Bounds from closed walks for the attractive Hubbard model on the square lattice of coupled ladders at n = 1

Spin-½ electrons move on an infinite two-dimensional lattice with sites A and B in each cell. Each cell's bonds, with the far end's cell offset in brackets, are of three types:
  α (in ladders): A–B, with t = 1
  β (in ladders): A–A(0,1), B–B(0,1), with t = 1
  γ (between ladders): B–A(1,0), with t = 0.5
Each site has four bonds.

  H = −Σ_bonds t T_ij + Σ_sites U d_i,

with T_ij = Σ_σ (c†_iσ c_jσ + h.c.), n_i = n_i↑ + n_i↓ and d_i = n_i↑ n_i↓. Here U = −2. There is n = 1 electron per site, and e is the ground-state energy per site. What do closed walks prove about e and ⟨d⟩?

Bounds are rounded outwards (lower ones down, upper ones up). Gaps come from the printed bounds.

The Langer–Mattis bound. The lattice is bipartite, so averaging over particle–hole conjugation makes every ⟨n_iσ⟩ = ½. Then b_iσ = (2n_i,−σ − 1)c_iσ has {b, b†} = 1 and ⟨{c, b†}⟩ = 0, so c and b obey Pauli's principle as two orbitals would. Since d = (c†b + b†c)/4 + n_σ/2, H is quadratic in them apart from U/4 per site, and a level ε of the hopping matrix gives the block [[ε, −0.25], [−0.25, 0]] for each spin. Filling the negative levels gives
  e ≥ −0.5 − avg √(ε² + 0.25),
where avg is the mean over that matrix's spectrum. The Fermi sea in a staggered potential ±Δ, averaged over its sign, has ⟨d_i⟩ = ¼ + m_i², m_i being its staggered shift of ⟨n_i↑⟩. With |U|m² ≥ 2Δm − Δ²/|U|,
  e ≤ −0.5 + Δ²/2 − avg √(ε² + Δ²).

At wave vector k the levels solve ε² + (4 cos k₂)ε + 0.75 − cos k₁ + 2 cos 2k₂ = 0. Let w count the walks of j steps to each site, weighted by the product of their t. Then Σw², averaged over the start, is M_2j = avg ε^2j.
  From A (and likewise B), by j:
    1: 1 on A(0,−1), B, A(0,1); 0.5 on B(−1,0). Σw² = 3.25.
    2: 3.25 on A; 2 on B(0,−1), B(0,1); 1 on B(−1,−1), B(−1,1), A(0,−2), A(0,2); 0.5 on A(−1,0), A(1,0). Σw² = 23.0625.
    3: 7.5 on B; 6.75 on A(0,−1), A(0,1); 4.125 on B(−1,0); 3 on B(0,−2), B(0,2); 1.5 on B(−1,−2), A(−1,−1), A(−1,1), B(−1,2), A(1,−1), A(1,1); 1 on A(0,−3), A(0,3); 0.5 on B(1,0); 0.25 on B(−2,0). Σw² ≈ 198.20.
    4: 23.0625 on A; 18 on B(0,−1), B(0,1); 11.5 on A(0,−2), A(0,2); 10.5 on B(−1,−1), B(−1,1); 7.25 on A(−1,0), A(1,0); 4 on B(0,−3), B(0,3); 3 on 4 sites; 2 on 4 sites; 1 on 4 sites; 0.25 on A(−2,0), A(2,0). Σw² ≈ 1858.1.
Carried on to j = 6, this gives M_2 = 3.25, M_4 = 23.0625, M_6 ≈ 198.20, M_8 ≈ 1858.1, M_10 ≈ 18366 and M_12 ≈ 188240. Numbers marked ≈ are rounded from exact fractions, which the later steps use.

In x = ε², the square root has negative even derivatives and positive odd ones. So Gauss's quadrature overestimates its mean, and Radau's, with an extra node at x = 0, underestimates it.
  One Gauss node, at M_2: e ≥ −0.5 − √(3.25 + 0.25) ≥ −2.3709.
  One Radau node, at M_4/M_2 = 369/52 with weight M_2²/M_4 = 169/369, and Δ = 0.7: −0.5 + 0.245 − (200/369) × 0.7 − (169/369)√(369/52 + 0.49) gives e ≤ −1.8958.
More nodes are zeros of the orthogonal polynomials P_(j+1) = εP_j − a_j P_(j−1), with a_j = 3.25, 50/13, 3593/1300, 288613/89825, ≈3.3691, ≈2.8100. An equation with ≈ has rounded coefficients, and the nodes solve the exact one. Each sum is of weight × square root, and its bound is certified from unrounded values.
  Gauss, to M_6: 400x² − 3944x + 3593 = 0 at 1.01562 and 8.84438; 0.71459 × 1.12500 + 0.28541 × 3.01569 ≈ 1.66462, so e ≥ −2.1647.
  Radau, to M_8, Δ = 0.54: x² − 13.073x + 31.783 ≈ 0 at 3.22845 and 9.84460; 0.38882 × 0.54000 + 0.41819 × 1.87618 + 0.19299 × 3.18374 ≈ 1.60899, so e ≤ −1.9631.
  Gauss, to M_10: x³ − 16.442x² + 65.002x − 30.263 ≈ 0 at 0.53582, 5.35052 and 10.55579; 0.57720 × 0.88646 + 0.29245 × 2.36654 + 0.13035 × 3.28722 ≈ 1.63225, so e ≥ −2.1323.
  Radau, to M_12, Δ = 0.48: x³ − 19.252x² + 101.74x − 119.57 ≈ 0 at 1.641989, 6.635312 and 10.974804; 0.290415 × 0.480000 + 0.375576 × 1.368353 + 0.237903 × 2.620250 + 0.096106 × 3.347418 ≈ 1.598392, so e ≤ −1.9831.
Walks of 16 steps give −2.1234 ≤ e ≤ −1.9898, and of 24 steps give −2.1189 ≤ e ≤ −1.9942, and of 32 steps give −2.1181 ≤ e ≤ −1.9952, in <0.1 s. By Radau's rule the lower formula is at most −2.1177.

Anderson's bound instead spreads one cell of H − μN over equivalent terms of an operator h on the sites A00 B00 A01 B01 B02 A11, numbered from 1, and takes its lowest level over all particle numbers. Sites are named by position, so B10 is site B of cell (1,0). The best weights, at μ = −1, round to
  h = −0.22 T_12 − 0.78 T_34 − 0.21 T_13 − T_24 − 0.79 T_45 − 0.5 T_46 − 0.38 d_1 − 0.09 d_2 − 3.35 d_4 − 0.21 d_5 + 0.03 d_6 + 0.19 n_1 + 0.04 n_2 + 1.68 n_4 + 0.1 n_5 − 0.01 n_6.
With 0, 1, 2, … electrons the lowest levels are about 0.00, −0.96, −2.42, −2.52, −2.685, −2.684, −2.690, −2.689, −2.687, −2.52, −2.43, −0.96, 0.00. The proved minimum gives e ≥ [−2.6896 − 1 × 2]/2 = −2.3448. A separate certificate, not shown, has less rounded coefficients, and its own minimum over all particle numbers gives −2.3431.
Below, U varies, and the best bounds' gap is relative to U/2 minus the upper bound.
U | Langer–Mattis | cluster | upper bound | gap
−0.5 | −1.6224 | −1.9038 | −1.5948 | 2.1%
−1 | −1.7752 | −2.0422 | −1.7237 | 4.2%
−2 | −2.1181 | −2.3431 | −1.9952 | 12%
−4 | −2.8924 | −3.0255 | −2.6733 | 33%
−8 | −4.6208 | −4.6278 | −4.3839 | 62%
The cluster is better in no row. At large |U| the two formulas tend to U/2 − 6.5/|U| and U/2 − 3.25/|U|.

Thus, at U = −2, −2.1181 ≤ e ≤ −1.9952. The lower bound comes from walks of 32 steps, by a separate certificate that is not shown. Since e is concave in U with slope ⟨d⟩, the chord to U = 0 gives ⟨d⟩ ≥ (−1.4874 + 1.9952)/2 ≥ 0.253, and that to U = −8 gives ⟨d⟩ ≤ (−1.9952 + 4.6208)/6 ≤ 0.438. The bound −1.4874 at U = 0 is from the same Gauss rule. Uncertified, the lower formula's slope is 0.362, and a mean-field state with about the energy of the upper bound has 0.288.